One electron on the bare nuclei of CHClO₂ (SMILES O=C(O)Cl)

The 5 nuclei of CHClO₂ are fixed by this idealized Z-matrix, in bohr and degrees:
O1
C2 O1 2.3
O3 C2 2.55 O1 118
Cl4 C2 3.25 O1 128 O3 180
H5 O3 1.85 C2 103 O1 0
One nonrelativistic electron in ℝ³ has H = −½Δ − Σ Zᵢ/rᵢ in atomic units. We enclose the deepest levels of this ion, CHClO₂³⁹⁺.

Bounds are rounded outwards (lower ones down, upper ones up). Percentages come from the printed numbers.

Near a nucleus Z, the other 4 attract by Φ + U₁ + U₂ + …, where the multipole Uₗ has the angular mean square (Mₗrˡ)²/(2l+1), so M₁ is the field. Its 1s level should be near e = −Z²/2 − Φ. Distances are shown rounded, but all sums use them unrounded.
Cl4: Φ = 8/5.01 + 6/3.25 + 8/4.88 + 1/6.42 ≈ 5.240, so e ≈ −149.740. The fields, 0.57 from C2, 0.34 from O3, 0.32 from O1 and 0.024 from H5, combine to M₁ = 1.19; M₂ = 0.276 and M₃ = 0.068.

Cutting space into disjoint balls and their exterior, with Neumann conditions, lowers every level. For a nucleus alone in a ball of radius d, the slopes of hydrogen's regular s and p solutions at Zd give floors, in units of Z²: Cl (d = 0.9) has its first two levels above −0.501×289 and −0.126×289; O (d = 0.6) has no level under −0.509×64; C (d = 0.7) has no level under −0.522×36; H (d = 0.5) has no level under −3.056. In Cl4's ball the others attract by at most Σ Z/(distance − 0.9) ≈ 8/4.11 + 6/2.35 + 8/3.98 + 1/5.52, which rounds up to 6.7. The exterior's potential is harmonic, so it is lowest on some ball's surface. For each ball, here are that attraction, the floors under its first two levels, and the floor under the potential on its surface.
ball | others | first | second | surface
O1 | 10.0 | −42.6 | – | −23.4
C2 | 16.4 | −35.2 | – | −25.0
O3 | 10.1 | −42.7 | – | −23.5
Cl4 | 6.7 | −151.5 | −43.2 | −25.6
H5 | 13.1 | −16.2 | – | −15.1
So at most one level lies under ρ = −43.2, set by Cl4's second level, and the ground energy is at least −151.5, against −800 for the united atom. The balls tried give no ρ a full hartree above the 1s levels of C and O, so those aren't enclosed.

With that count, Temple's lower bound lies about σ²/(−43.2 − e) under the energy of a trial function with variance σ². A plain 1s has σ² ≈ M₁²/Z² + 9M₂²/2Z⁴ + 45M₃²/Z⁶. The factor 1 + Σ Uₗ(1/(lZ²) + r/((l+1)Z)), over l ≤ L, cancels those multipoles and gains about 9M₁²/4Z⁴ + 15M₂²/2Z⁶ + 525M₃²/8Z⁸.
Cl4: σ² ≈ 1.19²/289 + 0.276²/18560 + 0.068²/536390 ≈ 0.0049, and with every remainder bounded it is at most 0.0049, costing 0.0049/107 = 4.6×10⁻⁵. Polarizing gains 3.8×10⁻⁵ + 2.4×10⁻⁸ + 4.4×10⁻¹¹, and leaves σ² ≤ 4.4×10⁻⁶, 2.0×10⁻⁸, 1.1×10⁻⁸ for L = 1, 2, 3.

Temple's and Ritz's bounds take 70 ms of interval arithmetic. The table has the level's enclosure without polarization, its widths before rounding as L grows, and the best enclosure.
level | near | L=0 | widths at L=1, 2, 3 | best | width/Φ
1 | Cl4 | [−149.739880, −149.739833] | 4×10⁻⁸, 2×10⁻¹⁰, 1×10⁻¹⁰ | [−149.739871253, −149.739871252] | 2×10⁻⁸%

To more digits Cl4's e is in [−149.7398334, −149.7398333], so level 1 lies between 3.78×10⁻⁵ and 3.80×10⁻⁵ below it. The balls' −151.5 was 1.2% too low.